Two strictly correlated electrons in a triple dot

In the continuous plane, the density ρ is a sum of normalized Gaussians ∝ exp(−a|r − R|²) with centres R on the z axis: weight 0.8 with a = 1 at z = 0, weight 0.4 with a = 2 at z = 1.5 and weight 0.8 with a = 4 at z = 3. At distance d the two electrons repel with 1/d. V is the least mean repulsion of any plan, a joint distribution of their positions with density ρ.

Bounds on V are rounded outwards (lower ones down, upper ones up). Percentages come from the printed numbers.

Let s be the distance from the z axis. Each electron has ⟨z⟩ = 1.5, a variance of 2.10 in z, and ⟨s²⟩ = 0.300. The mean d² is at most 4(2.10 + 0.300), which would need a fixed centre of mass. As 1/d is falling and convex in d², V ≥ 0.322, which misses by 11% of V (in percentages, the best upper bound below stands for V). Independent electrons would repel by 1.03 (uncertified).

Putting them on opposite sides of the axis keeps ρ and maximizes d² = (z − z′)² + (s + s′)², which leaves a transport problem in the half-plane of (z, s). On a mesh, a plan that pairs cells gives an upper bound. A bilinear Kantorovich potential with u(r) + u(r′) ≤ 1/d everywhere gives V ≥ ∫ρu. Both allow for the curvature of 1/d, at most 2/d³, inside the cells, and for the density beyond the mesh.
cells | V ≥ | V ≤ | gap/V | time
18×6 | 0.3384 | 0.3662 | 7.7% | 0.3 s
30×10 | 0.3569 | 0.3636 | 1.9% | 0.4 s
48×16 | 0.36067 | 0.36259 | 0.53% | 2 s
72×24 | 0.36150 | 0.36230 | 0.22% | 18 s
108×36 | 0.36180 | 0.36216 | 0.099% | 120 s

Moving the dots, with their shapes fixed (72×24 cells):
centres | V ≥ | V ≤
0, 0.375, 0.75 | 0.7066 | 0.7098
0, 0.75, 1.5 | 0.5683 | 0.5703
0, 2.25, 4.5 | 0.2589 | 0.2594

The rest is uncertified, from the finest mesh. For an electron at a given z, the table has the density per unit length, the mean number to its left, its partner's mean position and distance, u on and off the axis, and half the Hartree potential on the axis, which an independent partner would give. Only the potentials' slopes are comparable.
z | per length | number to the left | partner's z | distance | u, s = 0 | u, s = 0.4 | ½v_H
−1 | 0.17 | 0.06 | 1.9 | 3.1 | 0.023 | 0.019 | 0.64
−0.5 | 0.35 | 0.19 | 2.5 | 3.1 | 0.072 | 0.068 | 0.85
0 | 0.45 | 0.40 | 2.8 | 3.0 | 0.125 | 0.120 | 0.99
0.5 | 0.39 | 0.62 | 3.0 | 2.7 | 0.187 | 0.180 | 1.02
1 | 0.36 | 0.80 | 3.2 | 2.4 | 0.265 | 0.254 | 1.06
1.5 | 0.37 | 0.99 | 2.4 | 2.6 | 0.355 | 0.338 | 1.09
2 | 0.22 | 1.14 | −0.5 | 2.9 | 0.310 | 0.299 | 1.05
2.5 | 0.38 | 1.25 | −0.4 | 3.1 | 0.260 | 0.251 | 1.32
3 | 0.91 | 1.60 | 0.3 | 2.8 | 0.208 | 0.199 | 1.70
3.5 | 0.33 | 1.94 | 1.3 | 2.3 | 0.134 | 0.122 | 1.14

The plan has a correlation coefficient of −0.63 along the axis and −0.77 across it. Its mean d² is 7.9157, against the limit of 9.60, and d has mean 2.7967 and spread 0.31. With 1.19 electrons below z = 2.25, both lie on one side of it with probability 0.19; the least possible is 0.19, and independence gives 0.52.